Casimir bounds for Fe₈ as a sulfide-bridged trigonal prism with both ends capped

Sites 1, 8 are Fe³⁺ (s = 5/2); sites 2…7 are Fe²⁺ (s = 2). H = Σ J Sᵢ·Sⱼ over 15 bonds (model values, cm⁻¹):
J = 250 on 1–2, 1–3, 1–4, 5–8, 6–8, 7–8
J = 150 on 2–5, 3–6, 4–7
J = 100 on 2–3, 2–4, 3–4, 5–6, 5–7, 6–7
Bound E₀, the lowest of its 562,500 energies, by splitting H into solvable pieces.

Bounds are rounded outwards (lower ones down, upper ones up). Gaps, the slack and its shares come from the printed numbers.

If H is a sum of pieces, E₀ is at least the sum of their lowest eigenvalues. S(A) sums the spins on the sites A, so S(A)² = Σ s(s+1) + 2Σ Sᵢ·Sⱼ. Two such spins of sizes a and b, coupled to c (written a ⊗ b → c), have S(A)·S(B) = [c(c+1) − a(a+1) − b(b+1)]/2. Images are under the 12 symmetries generated by (3 4)(6 7), (2 3)(5 6) and (1 8)(2 5)(3 6)(4 7).

Minimizing each bond, E₀ ≥ −6×250×2×(5/2 + 1) − 6×100×2×(2 + 1) − 3×150×2×(2 + 1) = −16800. That would need S₂·S(1,3,4,5) = −7 − 3×6 = −25, below its minimum −19.

A star is a site with some of its neighbours. A linear program shares the couplings among stars:
  50 S₂·S(1,3,4,5) ≥ −50×2×(17/2 + 1) = −950 [6 images]
  175 S₁·S(2,3,4) ≥ −175×(5/2)×(6 + 1) = −3062.5; likewise S₈·S(5,6,7)
  25 S₂·S(1,5) ≥ −25×2×(9/2 + 1) = −275; likewise S₃·S(1,6), S₄·S(1,7), S₅·S(2,8), S₆·S(3,8) and S₇·S(4,8)
Pairs in several pieces get their full J: 175 + 50 + 25 = 250 on 1–2; 2×50 = 100 on 2–3; 2×50 + 2×25 = 150 on 2–5 (and pairs equivalent by symmetry). So E₀ ≥ −6×950 − 2×3062.5 − 6×275 = −13475. No weights do better: ⟨Sᵢ·Sⱼ⟩ = −35/6 on 1–2, 1–3, 1–4, 5–8, 6–8, 7–8; −4 on 2–3, 2–4, 3–4, 5–6, 5–7, 6–7; −31/6 on 2–5, 3–6, 4–7 obeys all such inequalities at this energy. But it makes S(1,2,3,4)² = 26.75 + 2×(−3×35/6 − 3×4) = −32.25, below its minimum 0.75.

Adding triangles and tetrahedra:
  12.5 S(1,2,3,4)² ≥ 12.5×(1/2)×(3/2) = 9.375; likewise S(5,6,7,8)²
  37.5 S(1,2,3)² ≥ 37.5×(1/2)×(3/2) = 28.125; likewise S(1,2,4)², S(1,3,4)², S(5,6,8)², S(5,7,8)² and S(6,7,8)²
  75 S₂·S(1,5) ≥ −75×2×(9/2 + 1) = −825; likewise S₃·S(1,6), S₄·S(1,7), S₅·S(2,8), S₆·S(3,8) and S₇·S(4,8)
Pairs in several pieces get their full J: 3×75 + 25 = 250 on 1–2; 75 + 25 = 100 on 2–3; 2×75 = 150 on 2–5 (and pairs equivalent by symmetry). Subtract the squares' s(s+1) terms, 250×8.75 + 525×6 = 5337.5. So E₀ ≥ 2×9.375 + 6×28.125 − 6×825 − 5337.5 = −10100. Bicliques such as S(1,2)·S(3,4) gain nothing.

S(A)², S(B)² and S(A)·S(B) commute, so mixed pieces are solvable too, bonded or not:
  23.5 S(2,3)·S(1,5,6) + 22 S(2,3)² + 5.5 S(1,5,6)² is least at 3 ⊗ 11/2 → 5/2: 23.5×(−19.5) + 22×12 + 5.5×35.75 = 2.375 [6 images]
  −23.5 S(2,3)·S(4,7,8) + 6.25 S(2,3)² + 13.75 S(4,7,8)² is least at 4 ⊗ 5/2 → 13/2: −23.5×10 + 6.25×20 + 13.75×8.75 = 10.3125 [6 images]
  175.5 S₁·S(2,3,4) + 39.25 S(2,3,4)² is least at 5/2 ⊗ 5 → 5/2: 175.5×(−15) + 39.25×30 = −1455 [2 images]
  −2.5 S₁·S(5,6,7) + 0.5 S(5,6,7)² is least at 5/2 ⊗ 6 → 17/2: −2.5×15 + 0.5×42 = −16.5 [2 images]
  S₂·S₅ ≥ −2×(2 + 1) = −6; likewise S₃·S₆ and S₄·S₇
Pairs in several pieces get their full J: 175.5 + 27.5 + 2×23.5 = 250 on 1–2; 27.5 + 2×11 − 2.5 − 2×23.5 = 0 on 1–5; 78.5 + 44 + 12.5 + 11 + 1 − 2×23.5 = 100 on 2–3; 2×27.5 + 4×23.5 + 1 = 150 on 2–5; 2×23.5 − 2×23.5 = 0 on 2–6 (and pairs equivalent by symmetry). Subtract the squares' s(s+1) terms, 808.5×6 + 115.5×8.75 = 5861.625. So E₀ ≥ 6×2.375 + 6×10.3125 − 2×1455 − 2×16.5 − 3×6 − 5861.625 = −8746.5.

Any state's mean energy bounds E₀ from above. A collinear state with 2, 3, 4, 8 down frustrates 2–3, 2–4, 3–4, 5–6, 5–7, 6–7 and gives −6×1250 − 3×600 + 6×400 = −6900. In a coupled state Sᵢ acts as gᵢS(A) (projection theorem), with g = 1 at first. Joining A to B adds the energy K times the product S(A)·S(B), where K = Σ J gᵢgⱼ over the bonds between them:
  Align S(2,3,4) to 6: g = 1/3, inner bonds 3×100×4 = 1200.
  Align S(5,6,7) to 6: g = 1/3, inner bonds 3×100×4 = 1200.
  S₁ with S(2,3,4), 5/2 ⊗ 6 → 7/2: product (15.75 − 8.75 − 42)/2 = −17.5, K = 3×250×(1/3) = 250, energy −4375; g scales by (8.75 − 17.5)/15.75 = −5/9 and 14/9.
  S(1,2,3,4) with S₈, 7/2 ⊗ 5/2 → 6: product (42 − 15.75 − 8.75)/2 = 8.75, K = 0, energy 0; g scales by (15.75 + 8.75)/42 = 7/12 and 5/12.
  S(1,2,3,4,8) with S(5,6,7), 6 ⊗ 6 → 0: product (0 − 42 − 42)/2 = −42, K = 3×150×(49/162)×(1/3) + 3×250×(1/3)×(5/12) = 8075/54, energy −56525/9.
So E₀ ≤ 2×1200 − 4375 − 56525/9 = −74300/9, with S = 0.

method | certified E₀ | relative gap to −8588.0
15 bonds | ≥ −16800.0 | 95.6%
+ 74 stars | ≥ −13475.0 | 57%
+ 10 triangles and tetrahedra | ≥ −10100.0 | 18%
+ 9 bicliques | ≥ −10100.0 | 18%
19 pieces as above | ≥ −8746.5 | 1.8%
best mixed pieces found (<0.1 s) | ≥ −8738.0 | 1.7%
SDP, ⟨O†O⟩ ≥ 0 for O linear in the spins (6 moments, <0.1 s) | ≥ −9968.6 | 16%
SDP, O quadratic (59 moments, <0.1 s) | ≥ −8645.6 | 0.67%
collinear | ≤ −6900.0 | 20%
coupled | ≤ −8255.5 | 3.9%
matrix-product state (80 multiplets kept, S = 0, 0.7 s) | ≤ −8588.0 | 0

Uncertified ⟨Sᵢ·Sⱼ⟩, averaged over images, in the matrix-product state (coupled state in brackets): −5.40 (−5.83) on 1–2, 3.03 (4.00) on 2–3, −5.13 (−4.23) on 2–5. The last split's slack, −8588 + 8746.5 = 158.5, divides among its pieces by how far their means in that state (from unrounded correlations) exceed their minima:
piece | mean | minimum | share with images
175.5 S₁·S(2,3,4) + 39.25 S(2,3,4)² | −1421.7 | −1455 | 42%
−23.5 S(2,3)·S(4,7,8) + 6.25 S(2,3)² + 13.75 S(4,7,8)² | 19.2 | 10.3125 | 34%
23.5 S(2,3)·S(1,5,6) + 22 S(2,3)² + 5.5 S(1,5,6)² | 7.5 | 2.375 | 19%
−2.5 S₁·S(5,6,7) + 0.5 S(5,6,7)² | −13.9 | −16.5 | 3%
S₂·S₅ | −5.13 | −6 | 2%